A Schur complement for the Bose–Hubbard model on a triangle

The bonds ⟨ij⟩ are 1–2, 1–3, 2–3. N bosons have H = −Σ t(bᵢ†bⱼ + bⱼ†bᵢ) + Σ U nᵢ(nᵢ − 1)/2. Enclose the lowest eigenvalue E₀ for
  (a) N = 4; t = 1; U = 12
  (b) N = 4; t = 3; U = −1
  (c) N = 4; t = 1; U = 2

Bounds, including intermediate ones, are rounded outwards (lower ones down, upper ones up). Percentages come from the rounded numbers as printed.

(a) Use the symmetric wavefunction ψ of the N positions, labelled by the sites' occupations. A hop from a site with n bosons then carries a factor n. No off-diagonal element is positive, so by Perron–Frobenius some ground state is nonnegative and has every symmetry. Up to the site permutations (1 2 3) and (1 2), the amplitudes (with their weights) are ψ₁ on 400 (3), ψ₂ on 310 (24), ψ₃ on 220 (18), ψ₄ on 211 (36). The weight w counts the configurations that share an amplitude, times N!/Π nᵢ!. H is symmetric for the squared norm Σ wψ², and ⟨H⟩ = Σ wψ(Hψ)/Σ wψ². On the amplitudes, H acts as
  (Hψ)₁ = 72ψ₁ − 8ψ₂
  (Hψ)₂ = −ψ₁ + 35ψ₂ − 3ψ₃ − 3ψ₄
  (Hψ)₃ = −4ψ₂ + 24ψ₃ − 4ψ₄
  (Hψ)₄ = −2ψ₂ − 2ψ₃ + 8ψ₄

Single out ψ₄, which has the lowest diagonal entry. Call its index a, and write Hₐₖ for the coefficient of ψₖ in (Hψ)ₐ. The block Q of the other amplitudes has no positive off-diagonal element. So for any positive vector u, it exceeds the diagonal matrix of the ratios dₖ = (Qu)ₖ/uₖ by a sum of squares. Eliminating those amplitudes then proves H ≥ E, if E is below every dₖ and Σₖ HₐₖHₖₐ/(dₖ − E) ≤ Hₐₐ − E. With u = (1, …, 1) the ratios are 64, 31, 20, and E = 7.12 passes:
  6/(31 − 7.12) + 8/(20 − 7.12) ≤ 0.8724 ≤ 8 − 7.12 = 0.88.

With u = (1, 1, 2) the ratios are 64, 28, 22, and E = 7.17 passes:
  6/(28 − 7.17) + 8/(22 − 7.17) ≤ 0.8275 ≤ 8 − 7.17 = 0.83.

For an upper bound, ψ = (0, 1, 2, 7) has Hψ = (−8, 8, 16, 50) and ⟨H⟩ = (192 + 576 + 12600)/(24 + 72 + 1764) = 1114/155 ≤ 7.1871. Second-order perturbation theory, Hₐₐ − Σₖ HₐₖHₖₐ/(Hₖₖ − Hₐₐ), gives 8 − 2/9 − 1/2 ≈ 7.278, provably too high.

Hence 7.17 ≤ E₀ ≤ 7.1871, a gap of 0.36% of the trial energy's depth below the best unsymmetrized configuration (at 12). Numerically (uncertified) E₀ ≈ 7.1835, so the lower bound has 79% of the slack.

(b) Now
  (Hψ)₁ = −6ψ₁ − 24ψ₂
  (Hψ)₂ = −3ψ₁ − 6ψ₂ − 9ψ₃ − 9ψ₄
  (Hψ)₃ = −12ψ₂ − 2ψ₃ − 12ψ₄
  (Hψ)₄ = −6ψ₂ − 6ψ₃ − 13ψ₄

Single out ψ₄. With u = (11, 9, 9) the ratios are −282/11, −56/3, −14, and E = −26.15 passes:
  54/(−56/3 + 26.15) + 72/(−14 + 26.15) ≤ 13.1420 ≤ −13 + 26.15 = 13.15.

With u = (22, 18, 17) the ratios are −282/11, −109/6, −250/17, and E = −26.12 passes:
  54/(−109/6 + 26.12) + 72/(−250/17 + 26.12) ≤ 13.0976 ≤ −13 + 26.12 = 13.12.

For an upper bound, ψ = (12, 10, 9, 9) has Hψ = (−312, −258, −246, −231) and ⟨H⟩ = (−11232 − 61920 − 39852 − 74844)/(432 + 2400 + 1458 + 2916) ≤ −26.0682. Second-order perturbation theory gives −13 − 54/7 − 72/11 ≈ −27.260, provably too low.

Hence −26.12 ≤ E₀ ≤ −26.0682, a gap of 0.26% of the trial energy's depth below the best unsymmetrized configuration (at −6). Numerically E₀ ≈ −26.0819, so the lower bound has 74% of the slack.

(c) Now
  (Hψ)₁ = 12ψ₁ − 8ψ₂
  (Hψ)₂ = −ψ₁ + 5ψ₂ − 3ψ₃ − 3ψ₄
  (Hψ)₃ = −4ψ₂ + 4ψ₃ − 4ψ₄
  (Hψ)₄ = −2ψ₂ − 2ψ₃ − 2ψ₄

Single out ψ₄. With u = (1, …, 1) the ratios are 4, 1, 0, and E = −4.74 passes:
  6/(1 + 4.74) + 8/(0 + 4.74) ≤ 2.7331 ≤ −2 + 4.74 = 2.74.

With u = (4, 7, 9) the ratios are −2, 4/7, 8/9, and E = −4.62 passes:
  6/(4/7 + 4.62) + 8/(8/9 + 4.62) ≤ 2.6080 ≤ −2 + 4.62 = 2.62.

For an upper bound, ψ = (2, 4, 5, 7) has Hψ = (−8, −18, −24, −32) and ⟨H⟩ = (−48 − 1728 − 2160 − 8064)/(12 + 384 + 450 + 1764) = −400/87 ≤ −4.5977. Second-order perturbation theory gives −2 − 6/7 − 4/3 ≈ −4.190, provably too high.

Hence −4.62 ≤ E₀ ≤ −4.5977, a gap of 0.34% of the trial energy's depth below the best unsymmetrized configuration (at 2). Numerically E₀ ≈ −4.5986, so the lower bound has 96% of the slack.